The lowest energy per electron in the attractive Hubbard model on the triangular tube

Spin-½ electrons move on an infinite one-dimensional lattice with sites A, B and C in each cell. Each cell's bonds, with the far end's cell offset in brackets, are of two types:
  α (legs): A–A(1), B–B(1), C–C(1)
  β (rungs): A–B, A–C, B–C
Each site has four bonds.

  H = −Σ_bonds t T_ij + Σ_sites U d_i,

with T_ij = Σ_σ (c†_iσ c_jσ + h.c.), n_i = n_i↑ + n_i↓ and d_i = n_i↑ n_i↓. Here t = 1 and U = −4. What is the least x = x_c for which H + xN ≥ 0 at every electron number N? Then −x_c is the infimum of the energy per electron.

Bounds are rounded outwards (lower ones down, upper ones up), and Lanczos's values of Δ up; a tiny safety margin can shift even round values. Percentages come from the printed bounds.

A lower bound on x_c. A pair of energy Δ shows that x_c ≥ −Δ/2. At wave number k the one-electron levels solve ε³ + (6 cos k)ε² + (3 + 6 cos 2k)ε + 2 + 2 cos 3k = 0. Apply c†_A↑ c†_A↓ + c†_B↑ c†_B↓ + c†_C↑ c†_C↓, summed over the cells R with phase exp(ikR) at k = 0, to the empty lattice. Lanczos's recursion from this state has the diagonal elements −4, −1, −29/19, −3792/7885, ≈−1.4223 and squared couplings 16, 19, 3320/361, ≈13.819. Numbers marked ≈ are rounded from exact fractions, which the later steps use. Two vectors give Δ = −2.5 − √(2.25 + 16) ≤ −6.7720, and further ones −7.9735, −8.2286 and −8.3289.
A larger basis has every configuration, up to translation, that H reaches in a few steps from a pair within one site. With 159 of them, the lowest Δ is about −8.405 at k = 0, −8.284 at π/6, −7.936 at π/3, −7.406 at π/2, −6.784 at 2π/3, −6.234 at 5π/6 and −6.000 at π. At k = 0 the proved bounds are:
steps | configurations | x_c is at least
1 | 15 | 3.4142
2 | 33 | 3.9999
3 | 51 | 4.1394
4 | 69 | 4.1801
6 | 105 | 4.1992
9 | 159 | 4.2024
12 | 213 | 4.2026
One electron at k = 0 has energy at most −4.0000, so x_c ≥ 4, which is no better.

An upper bound. Spread the terms of one cell of H + xN over equivalent places in a cluster operator h, or in several (I, II, …). The whole is then a positive sum of symmetric copies of these, so if the empty state is lowest in each, it is an exact ground state. The table has the least x for which this was proved, with each type of term's total shared equally and with the shares optimized. In equal sharing, each of several clusters counts once for every symmetric copy that it has per cell. All sites are equivalent. Sites are named by position, so B1 is site B of cell 1.
row | sites | bonds | equal weights | optimized | excess over 4.2026 | seconds
(a) | A0 B0; A0 A1 | 1β; 1α | 5.124 | 5.124 | 22% | <0.1
(b) | A0 B0 A1 | 1α 1β | 5.154 | 4.829 | 15% | <0.1
(c) | A0 B0 C0 A1 | 1α 3β | 5.500 | 4.668 | 11% | <0.1
(d) | A0 B0 C0 A1 B1 | 2α 4β | 4.781 | 4.580 | 9.0% | 0.1
(e) | A0 A1 B1 C1 A2 | 2α 3β | 5.323 | 4.562 | 8.6% | 0.1
(f) | A0 B0 C0 A1 B1 C1 | 3α 6β | 4.515 | 4.515 | 7.4% | 0.2
(g) | A0 B0 A1 B1 C1 A2 | 3α 4β | 4.991 | 4.498 | 7.0% | 0.5
(h) | A0 B0 C0 A1 B1 C1 A2 | 4α 6β | 4.708 | 4.448 | 5.8% | 1
(i) | A0 B0 A1 B1 C1 A2 B2 | 4α 5β | 4.899 | 4.446 | 5.8% | 0.8

Row (a), with sites numbered from 1 as listed, has bonds β 12 in I and α 12 in II. At x = 5.13, take
  h on I = −3 T_12 − 6(d_1 + d_2)/2 + 7.695(n_1 + n_2)/2.
  h on II = −3 T_12 − 6(d_1 + d_2)/2 + 7.695(n_1 + n_2)/2.
With 1, 2, … electrons the lowest levels are all positive: about 0.85, 0.01, 5.54, 9.39 on I; 0.85, 0.01, 5.54, 9.39 on II. So x_c ≤ 5.13. The table's 5.124 has a separate certificate, not shown, with less rounded coefficients.

Row (b) has bonds α 13, β 12. At x = 4.83, take
  h = −3 T_13 − 3 T_12 − 8.485 d_1 − 1.758 d_2 − 1.757 d_3 + 8.487 n_1 + 3.002 n_2 + 3.001 n_3.
The levels are all positive: about 0.69, 0.003, 2.47, 3.98, 12.07, 16.98. So x_c ≤ 4.83. The table's 4.829 has a separate certificate.

Row (d) has bonds α 14 25, β 12 13 23 45. At x = 4.58, take
  h = −3(T_14 + T_25)/2 − 1.537 T_12 − 0.541(T_13 + T_23)/2 − 0.922 T_45 − 7.527(d_1 + d_2)/2 + 0.291 d_3 − 4.764(d_4 + d_5)/2 + 8.019(n_1 + n_2)/2 + 0.187 n_3 + 5.534(n_4 + n_5)/2.
The levels are all positive: about 0.06, 0.0001, 0.30, 0.81, 2.95, 3.91, 6.60, 8.05, 12.42, 15.48. So x_c ≤ 4.58.

Row (f) has bonds α 14 25 36, β 12 13 23 45 46 56. At x = 4.52, take
  h = −3(T_14 + T_25 + T_36)/3 − 3(T_12 + T_13 + T_23 + T_45 + T_46 + T_56)/6 − 12(d_1 + d_2 + d_3 + d_4 + d_5 + d_6)/6 + 13.56(n_1 + n_2 + n_3 + n_4 + n_5 + n_6)/6.
The levels are all positive: about 0.26, 0.005, 1.35, 1.82, 3.29, 3.74, 5.37, 6.34, 8.90, 10.69, 13.36, 15.12. So x_c ≤ 4.52. The table's 4.515 has a separate certificate.

Row (i) is best, and equal weights reach only 4.515. Result: 4.2026 ≤ x_c ≤ 4.446. So no larger complex can lie more than 0.2434 per electron below the best of the trial states. The upper bound comes from row (i), by a separate certificate that is not shown.